Raising a lower bound a few operators at a time: one F–F σ bond and two unpaired electrons of F₂²⁺ at 1.45 Å

F₂²⁺, with its nuclei 1.45 Å apart along z. We keep 4 electrons in 4 delocalized ROHF/cc-pVDZ orbitals of the triplet, named by their main parts, and freeze the other 12. Filled in the mean field: 1 = σ(F1–F2). Half filled: 2 = p(F1) − p(F2), 3 = p(F1) + p(F2). Empty: 4 = σ*(F1–F2).

Let a_p and b_p remove an up and a down electron from orbital p, and E_pq = a_p†a_q + b_p†b_q. Then H = Σ h_pq E_pq + ½ Σ (pq|rs) (E_pq E_rs − δ_qr E_ps) is defined by these rounded integrals, with h_pq = h_qp and (pq|rs) = (qp|rs) = (rs|pq). Any others are set to zero. That can drop small repulsion integrals, apart from their mean field, which we add to h. With that and the rounding, this H is only a model of the active space. Energies are in millihartree.
h11 = −3934, h22 = −3510, h33 = −3510, h44 = −3373
(11|11) = 757, (11|22) = 651, (11|33) = 651, (11|44) = 721, (22|22) = 699, (22|33) = 695, (22|44) = 655, (33|33) = 699, (33|44) = 655, (44|44) = 722
(12|12) = 27, (13|13) = 27, (14|14) = 284, (23|23) = 332, (24|24) = 30, (34|34) = 30
(22|14) = 5, (22|23) = 7, (33|14) = −5, (33|23) = −7
(12|34) = 27, (13|24) = 27, (14|23) = 257

E₀ is the lowest energy of this finite-basis H for 4 electrons with total spin 1. ⟨H⟩ is linear in the moments γ_pq = ⟨E_pq⟩ and Γ(pq|rs) = ⟨E_pq E_rs⟩ − δ_qr γ_ps, the spin-free one- and two-electron reduced density matrices (RDMs). As H is real, we can take the state to be real, with γ_pq = γ_qp and Γ(pq|rs) = Γ(rs|pq) = Γ(qp|sr). Minimizing ⟨H⟩ over all values of the moments that meet a chosen set of necessary conditions is a semidefinite program, and gives a lower bound (the variational 2-RDM method, or bootstrap).

Our operators are the excitations E_pq, the triplet excitations M_pq = √6 b_p†a_q, the singlet pairs S_pq = b_q a_p + b_p a_q, the triplet pairs T_pq = √6 a_q a_p, the hole pairs S† and T†, and c_p = √2 a_p and c†. The square roots only clear fractions. Averaging a state over all directions of its spin leaves γ and Γ unchanged, so we always do so, for trial states too. Then γ and Γ determine the averages of our operators' products. Normal ordering gives
⟨E_pq†E_rs⟩ = δ_pr γ_qs + Γ(qp|rs)
⟨M_pq†M_rs⟩ = 3δ_pr γ_qs − Γ(qp|rs) − 2Γ(qs|rp)
⟨S_pq†S_rs⟩ = Γ(pr|qs) + Γ(ps|qr)
⟨T_pq†T_rs⟩ = Γ(pr|qs) − Γ(ps|qr)
For holes, add 2δ_pq w_rs + 2δ_rs w_pq − δ_ps w_rq − δ_rq w_ps to each Γ(pq|rs), where w = δ − γ.

The N-representability conditions that we impose are:
- Sum rules, two for the number of electrons and one for the total spin: Σ γ_pp = 4, Σ_r Γ(pq|rr) = 3γ_pq and Σ Γ(pq|qp) = −4.
- Box bounds: 0 ≤ γ_pp ≤ 2, 0 ≤ Γ(pp|qq) ≤ 4, and any other γ is within ±1 and Γ within ±2.
- ⟨A†A⟩ ≥ 0 for each single operator A above.
- The square O†O has ⟨O†O⟩ ≥ 0 for every real combination O of the operators in a chosen basis, so that their moment matrix ⟨A†B⟩ is positive semidefinite. It has a block for each type of operator, and the constant 1 counts as type E. Complete blocks give the P (S, T), Q (S†, T†) and G (E, M) conditions.

This H is small enough to diagonalize, so we do that first. To make a trial state, we take the main kets of the exact lowest state, and optimize and round their amplitudes. This trial state, which we don't normalize, gives an upper bound. In its kets, pq creates the singlet pair a_p†b_q† + a_q†b_p†, pp creates a_p†b_p†, and a lone p creates a_p†.
ψ = 20|11 2 3⟩ − 5|44 2 3⟩ + 2|22 1 4⟩ − 2|33 1 4⟩
Its energy is U ≈ −11293.693, and its correlation energy, counted from its first ket, is 76. The orbitals hold 1.87, 1.00, 1.00 and 0.13 electrons. By the gap we mean U minus the lower bound, and by a gain or loss a rise or fall of the lower bound. We also solve with complete blocks beforehand, and use that bound and E₀ to judge our progress and decide when to stop.

We start with the operators that come nearest to annihilating ψ, those whose ⟨A†A⟩ in ψ is under 0.2 times its average over all states with this number and spin:
Block E: E12, E13, E23, E24, E32, E34, E44
Block M: M11, M12, M13, M24, M34, M44
Block S: all but S11, S12, S13 and S44
Block S†: all but S11†, S24†, S34† and S44†
Block T: T14, T24, T34
Block T†: T12†, T13†, T14†
Block c: c4
Block c†: c1†
The bound is then −14326.

At each step we look for single operators or small groups that would rule out the current minimizer, and shortlist them, mainly by cheap estimates that use ψ. We try each candidate by solving again, and keep the one that raises the bound most per operator. Those that we show or work through are picked afterwards: the winner, and a sample that favours large gains and violations. Choices are made before rounding, and ties or very near ties are broken arbitrarily. Gains, losses and computed bounds follow from the rounded gaps, so a very small gain or loss shows as zero. Moments, matrix entries, weights and other diagnostics are each rounded from unrounded values, so they can disagree in the last digits, or show as zero when small. Numbers are computed in floating point unless they are called proved. Proved bounds are rounded outwards, and the windows between them come from the printed numbers, as do percentages. By the minimizer we mean the optimal moments, taken near their analytic centre if they aren't unique.

The dual solution is a certificate: it writes ⟨H⟩ as the bound plus nonnegative terms, such as weighted squares. A term's slack is its value in ψ, so the slacks add up to the gap and show where the bound, or ψ, falls short. In a tight certificate, an operator's square can therefore have a large weight only if the operator nearly annihilates ψ. A certificate's split into squares isn't unique, so squares that we quote in different places can come from different splits. In tables, O combines the new operators, and perhaps some already in the basis, so that its square has a negative average at the minimizer.

Step 1. The gap is 3032. We try 27 candidates, and show 7.
The off-diagonal moments that lower the minimizer's energy most, relative to ψ, are Γ(14|23) = −2 (0.00 in ψ; coefficient 514 in ⟨H⟩, counting every term with this moment), Γ(14|32) = −2 (0.00 in ψ; coefficient 514 in ⟨H⟩), Γ(14|14) = −2 (−0.46 in ψ; coefficient 284 in ⟨H⟩) and Γ(12|34) = −2 (−0.12 in ψ; coefficient 54 in ⟨H⟩).
add | O | ⟨O†O⟩ | in ψ | gain
E14 | E14 + E23 | −4.0 | 0.13 | 2018
E14, E41 | E14 + E23 + 0.7 E41 | −8.6 | 0.39 | 2518
M42 | M13 − 0.8 M42 | −7.7 | 1.8 | 389
M43 | M12 − 0.8 M43 | −7.7 | 1.8 | 389
S11, S44 | S22 + S44 + 0.7 S11 | −17 | 0.8 | 641
S13 | S24 + 0.9 S13 | −6.4 | 0.61 | 210
S34† | S12† + 0.9 S34† | −6.4 | 0.61 | 210
We keep E14, which moves an electron from σ*(F1–F2) to σ(F1–F2). The new certificate has E14 in the square of E14 + 0.68 E23 + 0.68 E32, with weight 376, and its cross terms with E14 supply all of the coefficient 514 of Γ(14|32) in ⟨H⟩.

Step 2. The gap is 1014. We try 30 candidates.
Off the diagonal, the energy is lowered most by Γ(14|23) = −1.18 (0.00 in ψ; coefficient 514 in ⟨H⟩), Γ(14|32) = −1.18 (0.00 in ψ; coefficient 514 in ⟨H⟩) and Γ(14|14) = −2 (−0.46 in ψ; coefficient 284 in ⟨H⟩).
As a check, we then solve for each operator not yet in block E, with these gains: the constant → 0; E11 → 0; E21 → 148; E22 → 16; E31 → 148; E33 → 16; E41 → 500; E42 → 155; E43 → 155.
And for each not yet in block M: M14 → 0; M21 → 118; M22 → 0; M23 → 0; M31 → 118; M32 → 0; M33 → 0; M41 → 0; M42 → 141; M43 → 141.
And for each not yet in block S: S11 → 87; S12 → 104; S13 → 104; S44 → 110.
And for each not yet in block S†: S11† → 105; S24† → 104; S34† → 104; S44† → 95.
The same check in blocks T and T† gives only gains that round to zero.
The best of these is also the best of our candidates. We keep E41, which moves an electron from σ(F1–F2) to σ*(F1–F2). To see why E14 and E41 go together, note that E14|44 2 3⟩ = E41|11 2 3⟩. These kets have amplitudes −5 and 20 in ψ, so they cancel in E14 + 0.25 E41. Its square averages to 0 in ψ, against 0.12 for E14 alone. The new certificate has E41 in the square of E14 + 0.49 E23 + 0.49 E32 + 0.37 E41, with weight 380, and its cross terms with E41 supply all of the coefficient 284 of Γ(14|14) in ⟨H⟩.

Step 3. The gap is 514. We try 25 candidates, and show 13.
Slack in each block or other part of the certificate, leaving out any that rounds to zero: box bounds 474, single operators 19, E 18, M 3.
Terms with most slack, taking at most one from each block: 54(2 + Γ(12|34)) has 102; 54(2 + Γ(13|24)) has 102.
(a) The minimizer has Γ(12|12) = −2 (0.00 in ψ; coefficient 27 in ⟨H⟩), γ11 = 1.86, γ22 = 1, Γ(11|11) = 1.72 and Γ(22|22) = 0.14. For O = S11† + S22†,
⟨O†O⟩ = [4 − 4γ11 + 2Γ(11|11)] + [4 − 4γ22 + 2Γ(22|22)] + 4Γ(12|12) = 0.00 + 0.28 − 8.00 = −7.72, against 0.27 in ψ.
Adding S11† would constrain Γ(12|12) and Γ(13|13), whose box-bound terms have slack 54 + 54 = 108. It gains 108.
(b) The minimizer has Γ(24|24) = −2 (0.00 in ψ; coefficient 30 in ⟨H⟩), γ44 = 0.14 and Γ(24|42) = −0.14. For O = E24 + 0.8 E42,
⟨O†O⟩ = [γ44 + Γ(24|42)] + 0.64[γ22 + Γ(24|42)] + 1.6Γ(24|24) = 0.00 + 0.55 − 3.20 = −2.65, against 0.66 in ψ.
Adding E42 would constrain Γ(13|24) and Γ(24|24), whose box-bound terms have slack 102 + 60 = 162. It gains 148.
(c) The minimizer has Γ(34|34) = −2 (0.00 in ψ; coefficient 30 in ⟨H⟩), γ33 = 1 and Γ(34|43) = −0.14. For O = E34 + 0.8 E43,
⟨O†O⟩ = [γ44 + Γ(34|43)] + 0.64[γ33 + Γ(34|43)] + 1.6Γ(34|34) = 0.00 + 0.55 − 3.20 = −2.65, against 0.66 in ψ.
Adding E43 would constrain Γ(12|34) and Γ(34|34), whose box-bound terms have slack 102 + 60 = 162. It gains 148.
Gains from other candidates: E21 → 143; E22 and E33 → 40; E31 → 143; E33 → 20; M21 → 96; M31 → 96; S12 → 88; S13 → 88; S44 → 120; T12 → 44.
We keep E42, which moves an electron from p(F1) − p(F2) to σ*(F1–F2). The new certificate has E42 in the square of E13 + 0.59 E42 + 0.56 E24, with weight 46, and its cross terms with E42 supply all of the coefficient 54 of Γ(13|24) in ⟨H⟩.

Step 4. The gap is 366. We try 26 candidates, and show 9.
Off the diagonal, the energy is lowered most by Γ(12|34) = −2 (−0.12 in ψ; coefficient 54 in ⟨H⟩), Γ(14|14) = −0.77 (−0.46 in ψ; coefficient 284 in ⟨H⟩) and Γ(34|34) = −2 (0.00 in ψ; coefficient 30 in ⟨H⟩).
The minimizer has Γ(14|33) = 2 (0.00 in ψ; coefficient −10 in ⟨H⟩). For A = S13† and B = S34†,
⟨A†A⟩ = 2 − γ11 − γ33 + Γ(11|33) + Γ(13|31) = 0.30
⟨A†B⟩ = −γ14 + Γ(13|34) + Γ(14|33) = 2, ⟨B†B⟩ = 2 − γ33 − γ44 + Γ(33|44) + Γ(34|43) = 0.85
So O = A − 0.9B has ⟨O†O⟩ = −2.6, against 0.82 in ψ.
Adding S34† would constrain Γ(14|33), whose box-bound term has slack 20. It gains 3. The new minimizer satisfies this square mainly by moving Γ(13|34) from 0 to −1.73.
Other candidates:
add | O | ⟨O†O⟩ | in ψ | gain
E21 | E12 + 0.8 E21 | −2.7 | 0.66 | 151
E22, E33 | E14 + 0.7 E22 − 0.7 E33 | −5.3 | 0.15 | 40
E43 | E12 + 0.8 E43 | −2.7 | 0.48 | 157
M21 | M12 − 0.8 M21 | −7.5 | 2.0 | 121
M43 | M34 − 0.8 M43 | −7.5 | 2.0 | 119
S11 | S22 + 0.7 S11 | −3.9 | 1.8 | 104
S11† | S11† + S22† | −8.0 | 0.27 | 108
T12 | T24 − 0.5 T12 | −1.0 | 0.90 | 12
We keep E43, which moves an electron from p(F1) + p(F2) to σ*(F1–F2). The new certificate has E43 in the square of E12 + 0.56 E34 + 0.44 E43 + …, with weight 61, and its cross terms with E43 supply all of the coefficient 54 of Γ(12|34) in ⟨H⟩.

Step 5. The gap is 209.4. We try 21 candidates.
Terms with most slack: 27(2 + Γ(12|12)) has 54; 27(2 + Γ(13|13)) has 54; 10(2 + Γ(14|22)) has 20.
Off the diagonal, the energy is lowered most by Γ(14|14) = −0.80 (−0.46 in ψ; coefficient 284 in ⟨H⟩), Γ(12|12) = −2 (0.00 in ψ; coefficient 27 in ⟨H⟩), Γ(13|13) = −2 (0.00 in ψ; coefficient 27 in ⟨H⟩) and Γ(14|22) = −2 (0.00 in ψ; coefficient 10 in ⟨H⟩).
As a check, we then solve for each operator not yet in block E, with these gains: the constant → 0.0; E11 → 0.0; E21 → 56.8; E22 → 19.9; E31 → 56.8; E33 → 19.9.
And for each not yet in block M: M14 → 0.0; M21 → 63.3; M22 → 0.0; M23 → 0.0; M31 → 63.3; M32 → 0.0; M33 → 0.0; M41 → 0.0; M42 → 16.7; M43 → 16.7.
And for each not yet in block S: S11 → 104.6; S12 → 20.4; S13 → 20.4; S44 → 0.1.
And for each not yet in block S†: S11† → 108.0; S24† → 17.0; S34† → 17.0; S44† → 0.0.
And for each not yet in block T: T12 → 11.0; T13 → 11.0; T23 → 0.0.
The same check in block T† gives only gains that round to zero.
The best of these is also the best of our candidates. We keep S11†, which puts a singlet pair into σ(F1–F2).

Step 6. The gap is 101.4. We try 19 candidates, and show 8.
Terms with most slack: 10(2 + Γ(14|22)) has 20; 10(2 − Γ(14|33)) has 20; the square of E14 + 0.52 E23 + 0.52 E32 + 0.4 E41 with weight 356 has 15.
(a) The minimizer has Γ(14|22) = −2 (0.00 in ψ; coefficient 10 in ⟨H⟩). For A = S12† and B = S24†,
⟨A†A⟩ = 2 − γ11 − γ22 + Γ(11|22) + Γ(12|21) = 0.16
⟨A†B⟩ = −γ14 + Γ(12|24) + Γ(14|22) = −2.00, ⟨B†B⟩ = 2 − γ22 − γ44 + Γ(22|44) + Γ(24|42) = 0.84
So O = A + 0.8B has ⟨O†O⟩ = −2.5, against 0.66 in ψ.
Adding S24† would constrain Γ(14|22), whose box-bound term has slack 20. It gains 33.1.
(b) The minimizer has Γ(14|33) = 2 (0.00 in ψ; coefficient −10 in ⟨H⟩). For A = S13† and B = S34†,
⟨A†A⟩ = 2 − γ11 − γ33 + Γ(11|33) + Γ(13|31) = 0.16
⟨A†B⟩ = −γ14 + Γ(13|34) + Γ(14|33) = 2.00, ⟨B†B⟩ = 2 − γ33 − γ44 + Γ(33|44) + Γ(34|43) = 0.84
So O = A − 0.8B has ⟨O†O⟩ = −2.5, against 0.66 in ψ.
Adding S34† would constrain Γ(14|33), whose box-bound term has slack 20. It gains 33.1.
(c) The minimizer has Γ(14|33) = 2 (0.00 in ψ; coefficient −10 in ⟨H⟩), γ33 = 1, Γ(11|33) = 1.84, Γ(13|31) = −0.84, Γ(13|34) = 0.00, Γ(33|44) = 0.16 and Γ(34|43) = −0.16. For O = M13 + 0.7 M43,
⟨O†O⟩ = [3γ33 − 2Γ(11|33) − Γ(13|31)] + 0.49[3γ33 − 2Γ(33|44) − Γ(34|43)] − 1.4[Γ(13|34) + 2Γ(14|33)] = 0.16 + 1.39 − 5.60 = −4.05, against 1.6 in ψ.
Adding M43 would constrain Γ(14|33), whose box-bound term has slack 20. It gains 16.7.
Gains from other candidates: E22 → 22.5; M21 → 25.1; S12 → 20.6; S13 → 20.6; S44† → 30.7.
We keep S24†, which puts a singlet pair into p(F1) − p(F2) and σ*(F1–F2).

If a square averages to −v at the minimizer, forcing it up to zero should raise the bound by about kv²/2, where k is its stiffness. A new operator often gains more than that, since it allows other squares too. One extra solve gives the stiffness of every square: 1/k = gᵀ(∇²Φ)⁻¹g, where g is the gradient of that average with respect to the independent moments, and Φ = −μ Σ log det is the interior-point solver's barrier, summed over the blocks and scalar inequalities, at the central path's point with μ = gap/200. These estimates can be a poor guide, so we leave them out at steps where box bounds account for much of the gap, and out of a step's table, or its set of worked examples, if that has an estimate far above the gap.

Step 7. The gap is 68.3. We try 26 candidates, and show 13.
Terms with most slack: the square of E14 + 0.51 E32 + 0.47 E23 + 0.42 E41 + … with weight 324 has 17; the square of S11† + 0.15 S22† + 0.15 S33† + 0.06 S14† with weight 44 has 10.
(a) The minimizer has Γ(14|33) = 1.34 (0.00 in ψ; coefficient −10 in ⟨H⟩), γ33 = 1, Γ(11|33) = 1.83, Γ(13|31) = −0.79, Γ(13|34) = −0.09, Γ(33|44) = 0.17 and Γ(34|43) = −0.17. For O = M13 + 0.6 M43,
⟨O†O⟩ = [3γ33 − 2Γ(11|33) − Γ(13|31)] + 0.36[3γ33 − 2Γ(33|44) − Γ(34|43)] − 1.2[Γ(13|34) + 2Γ(14|33)] = 0.13 + 1.02 − 3.11 = −1.96, against 1.2 in ψ.
Adding M43 would give the enlarged matrix the lowest eigenvalue −1.5, whose eigenvector's square has stiffness 2.1, which suggests a gain of 2.4. It gains 2.3. The new minimizer satisfies this square mainly by moving Γ(14|33) from 1.34 to 0.32.
(b) The minimizer has γ14 = 0.82 (0.00 in ψ; coefficient 0 in ⟨H⟩), γ11 = 1.83, γ44 = 0.17, Γ(11|44) = 0.17, Γ(14|41) = 0.17, Γ(14|44) = −0.24 and Γ(44|44) = 0. For O = S14† + 0.5 S44†,
⟨O†O⟩ = [2 − γ11 − γ44 + Γ(11|44) + Γ(14|41)] + 0.25[4 − 4γ44 + 2Γ(44|44)] + [2Γ(14|44) − 2γ14] = 0.34 + 0.83 − 2.12 = −0.95, against 0.92 in ψ.
Adding S44† would give eigenvalue −1.4 and stiffness 3.9, so we expect 3.8. It gains 32.0.
(c) The minimizer has γ14 = 0.82 (0.00 in ψ; coefficient 0 in ⟨H⟩). For A = T12† and B = T24†,
⟨A†A⟩ = 6 − 3γ11 − 3γ22 + Γ(11|22) − Γ(12|21) = 0.21
⟨A†B⟩ = 3γ14 + Γ(12|24) − Γ(14|22) = 1.96, ⟨B†B⟩ = 6 − 3γ22 − 3γ44 + Γ(22|44) − Γ(24|42) = 2.83
So O = A − 0.5B has ⟨O†O⟩ = −1.0, against 0.90 in ψ.
Adding T24† would give eigenvalue −0.85 and stiffness 4.1, so we expect 1.5. It gains 1.8. The new minimizer satisfies this square mainly by moving γ14 from 0.82 to 0.20.
Gains from other candidates: the constant → 2.4; E21 → 6.8; E33 → 3.0; M14 → 2.4; M41 → 2.0; M42 → 0.7; S12 → 4.8; S13 → 5.0; T13 → 1.2; c1 → 0.8.
We keep S44†, which puts a singlet pair into σ*(F1–F2). Note that S11†|44 2 3⟩ = S44†|11 2 3⟩. These kets have amplitudes −5 and 20 in ψ, so they cancel in S11† + 0.25 S44†. Its square averages to 0 in ψ, against 0.23 for S11† alone. The new certificate has S44† in the square of S11† + 0.31 S44† + 0.11 S33† + 0.07 S22† + …, with weight 76, and its cross terms with S44† supply 93 of the coefficient 284 of Γ(14|14) in ⟨H⟩.

Step 8. The gap is 36.3. We try 24 candidates.
Slack by part: box bounds 0.2, single operators 3.3, E 22.4, M 2.2, S 0.5, S† 7.5, T 0.1, T† 0.1.
Off the diagonal, the energy is lowered most by Γ(14|14) = −0.52 (−0.46 in ψ; coefficient 284 in ⟨H⟩), Γ(14|23) = −0.029 (0.000 in ψ; coefficient 514 in ⟨H⟩), Γ(13|24) = −0.39 (−0.12 in ψ; coefficient 54 in ⟨H⟩) and Γ(14|32) = −0.026 (0.000 in ψ; coefficient 514 in ⟨H⟩).
As a check, we then solve for each operator not yet in block E, with these gains: the constant → 0.2; E11 → 0.2; E21 → 4.7; E22 → 2.0; E31 → 5.9; E33 → 2.3.
And for each not yet in block M: M14 → 0.2; M21 → 0.0; M22 → 0.1; M23 → 0.1; M31 → 0.6; M32 → 0.1; M33 → 0.5; M41 → 0.2; M42 → 0.8; M43 → 0.0.
And for each not yet in block S: S11 → 0.0; S12 → 5.0; S13 → 0.6; S44 → 0.5.
And for each not yet in block S†: S34† → 3.0.
The best of these is also the best of our candidates. We keep E31, which moves an electron from σ(F1–F2) to p(F1) + p(F2). The new certificate has E31 in the square of E24 + 0.63 E13 + 0.29 E31 + 0.19 E42 + …, with weight 51, and its cross terms with E31 supply 29 of the coefficient 54 of Γ(13|24) in ⟨H⟩.

Step 9. The gap is 30.4. We try 29 candidates, and show 10.
(a) The minimizer has Γ(14|22) = −0.29 (0.00 in ψ; coefficient 10 in ⟨H⟩), Γ(22|44) = 0.254 (0.13 in ψ), γ14 = 0.106 (0.00 in ψ; coefficient 0 in ⟨H⟩), γ11 = 1.84, γ44 = 0.160, Γ(11|22) = 1.79, Γ(12|21) = −0.86, Γ(12|24) = 0.10 and Γ(24|42) = −0.08. For O = M24 − 0.3 M21,
⟨O†O⟩ = [3γ44 − 2Γ(22|44) − Γ(24|42)] + 0.09[3γ11 − 2Γ(11|22) − Γ(12|21)] − 0.6[3γ14 − Γ(12|24) − 2Γ(14|22)] = 0.052 + 0.252 − 0.479 = −0.175, against 0.45 in ψ.
Adding M21 would give eigenvalue −0.16 and stiffness 66, so we expect 0.8. It gains 0.7.
(b) The minimizer has Γ(34|43) = −0.159 (−0.07 in ψ; coefficient 30 in ⟨H⟩), Γ(13|24) = −0.27 (−0.12 in ψ; coefficient 54 in ⟨H⟩), Γ(14|23) = −0.02 and Γ(33|44) = 0.178. For O = S34 + 0.3 S12,
⟨O†O⟩ = [Γ(33|44) + Γ(34|43)] + 0.09[Γ(11|22) + Γ(12|21)] + 0.6[Γ(13|24) + Γ(14|23)] = 0.019 + 0.084 − 0.174 = −0.071, against 0.082 in ψ.
Adding S12 would give eigenvalue −0.11 and stiffness 480, so we expect 2.9. It gains 2.9.
(c) The minimizer has Γ(12|34) = −0.33 (−0.12 in ψ; coefficient 54 in ⟨H⟩). For O = E34 + 0.3 E21,
⟨O†O⟩ = [γ44 + Γ(34|43)] + 0.09[γ11 + Γ(12|21)] + 0.6Γ(12|34) = 0.001 + 0.088 − 0.198 = −0.109, against 0.082 in ψ.
Adding E21 would give eigenvalue −0.14 and stiffness 300, so we expect 2.9. It gains 4.6.
Gains from other candidates: E22 and E33 → 5.2; E33 → 3.2; M14 → 0.1; M31 → 0.3; M42 → 0.4; S34† → 2.7; T24† → 0.2.
We keep E21, which moves an electron from σ(F1–F2) to p(F1) − p(F2).

Step 10. The gap is 25.76. We try 26 candidates, and show 10.
Off the diagonal, the energy is lowered most by Γ(14|14) = −0.51 (−0.46 in ψ; coefficient 284 in ⟨H⟩), Γ(14|23) = −0.020 (0.000 in ψ; coefficient 514 in ⟨H⟩), Γ(13|24) = −0.31 (−0.12 in ψ; coefficient 54 in ⟨H⟩) and Γ(14|32) = −0.015 (0.000 in ψ; coefficient 514 in ⟨H⟩).
The minimizer has Γ(14|22) = −0.39 (0.00 in ψ; coefficient 10 in ⟨H⟩) and Γ(13|24) = −0.31 (−0.12 in ψ; coefficient 54 in ⟨H⟩). For A = S24, B = S34 and C = S12,
⟨A†A⟩ = Γ(22|44) + Γ(24|42) = 0.09
⟨A†B⟩ = Γ(23|44) + Γ(24|43) = −0.06, ⟨B†B⟩ = Γ(33|44) + Γ(34|43) = 0.14
⟨A†C⟩ = Γ(12|24) + Γ(14|22) = −0.32, ⟨B†C⟩ = Γ(13|24) + Γ(14|23) = −0.33, ⟨C†C⟩ = Γ(11|22) + Γ(12|21) = 0.95
So O = A + 0.9B + 0.6C has ⟨O†O⟩ = −0.30, against 0.33 in ψ.
Adding S12 would give eigenvalue −0.13 and stiffness 250, so we expect 2.1. It gains 2.02.
Other candidates:
add | lowest eigenvector of the enlarged matrix | eigenvalue −v | eigenvector's square in ψ | k | kv²/2 | gain
1, E22 | 0.7 E14 + 0.6 E22 + 0.3 E41 − 0.4 + … | −0.35 | 0.048 | 73 | 4.5 | 5.38
E11, E22 | 0.6 E22 + 0.6 E14 − 0.3 E11 + 0.3 E41 + … | −0.42 | 0.032 | 66 | 5.8 | 5.41
E22 | 0.8 E14 + 0.4 E22 + 0.3 E41 − 0.3 E44 + … | −0.21 | 0.16 | 61 | 1.3 | 4.03
E22, E33 | 0.6 E14 + 0.5 E22 − 0.5 E33 + 0.3 E41 + … | −0.60 | 0.045 | 27 | 4.9 | 5.44
E33 | 0.8 E14 − 0.3 E33 + 0.3 E41 + 0.2 E32 + … | −0.12 | 0.12 | 150 | 1.1 | 3.81
M14, M32, M41 | 0.9 M14 + 0.2 M44 − 0.2 M32 − 0.2 M41 + … | −0.18 | 0.070 | 210 | 3.4 | 3.73
M31 | 0.9 M34 − 0.5 M24 + 0.2 M31 + … | −0.18 | 0.32 | 46 | 0.75 | 0.61
S44 | 0.6 S33 + 0.6 S44 − 0.4 S14 + 0.08 S23 + … | −0.15 | 0.10 | 50 | 0.56 | 1.18
S34† | 0.7 S12† − 0.6 S13† + 0.4 S34† + 0.09 S24† | −0.17 | 0.15 | 220 | 3.2 | 3.11
We keep E22, which counts the electrons in p(F1) − p(F2). The new certificate has E22 in the square of E14 + 0.62 E32 + 0.62 E23 + 0.022 E22 + …, with weight 323.

Steps 11 to 14, showing only what we keep:
step | gap | add | O | ⟨O†O⟩ | in ψ | gain
11 | 21.73 | M14, M23, M32, M41 | M14 − 0.2 M23 − 0.2 M32 − 0.2 M41 | −0.17 | 0.070 | 7.53
12 | 14.20 | S44 | S22 + S33 + S44 | −0.37 | 0.23 | 0.90
13 | 13.30 | E11 | E22 + 0.8 E14 − 0.6 E44 − 0.5 E11 + 0.3 E41 | −0.16 | 0.039 | 0.71
14 | 12.59 | 1 | E44 + 0.9 E11 − 1.7 | −0.064 | 0.015 | 2.04

With 17 operators added, the bound is −11304.24 and the gap is 10.55. We stop here, because little is left to gain in this way.

To judge what completing one block would gain, we can add up kv²/2 over the negative eigenvectors that it would have at the last minimizer:
block | lowest eigenvalue | Σ kv²/2 | gain
E | 0 | 0 | 0.00
M | −0.0065 | 0.02 | 0.12
S | −0.064 | 1.1 | 0.63
S† | 0 | 0 | 0.00
T | 0 | 0 | 0.00
T† | 0 | 0 | 0.00
Completing every block, which gives all of P, Q and G, would leave a gap of 9.80. Adding the T1 and T2 conditions as well, ⟨O†O + OO†⟩ ≥ 0 for every cubic O, would leave 0.036.

The sum-of-squares certificate for the conditions that we chose, rounded to rational numbers and verified in exact arithmetic, proves E₀ ≥ −11304.25. These are some of its main squares:
weight | operator | slack
254 | E14 + 0.77 E23 + 0.77 E32 + 0.28 E41 + … | 0.4
88 | M14 − 0.26 M41 − 0.11 M23 − 0.11 M32 | 1.3
60 | E11 + E44 − 2 | 0
31 | E24 + 0.96 E13 + 0.22 E42 + 0.19 E31 + … | 3.6
31 | E34 + 0.96 E12 + 0.22 E43 + 0.19 E21 + … | 3.6
4.9 | S11† + 0.8 S22† + 0.8 S33† + 0.3 S44† | 0.05
Note that M14|44 2 3⟩ = −M41|11 2 3⟩. These kets have amplitudes −5 and 20 in ψ, so they cancel in M14 − 0.25 M41. Its square averages to 0.039 in ψ, against 0.38 for M14 alone.
The sum E11 + E44 counts the electrons in σ(F1–F2) and σ*(F1–F2) together, and that number fluctuates much less than its parts: its variance is 0 in ψ, against 0.23 for E11 alone.

With the trial state, we have proved −11304.25 ≤ E₀ ≤ −11293.69, a window of 10.56, or 14% of ψ's correlation energy. Our earlier diagonalization gave E₀ ≈ −11293.71, so the lower bound is off by 10.54 and the upper by 0.02.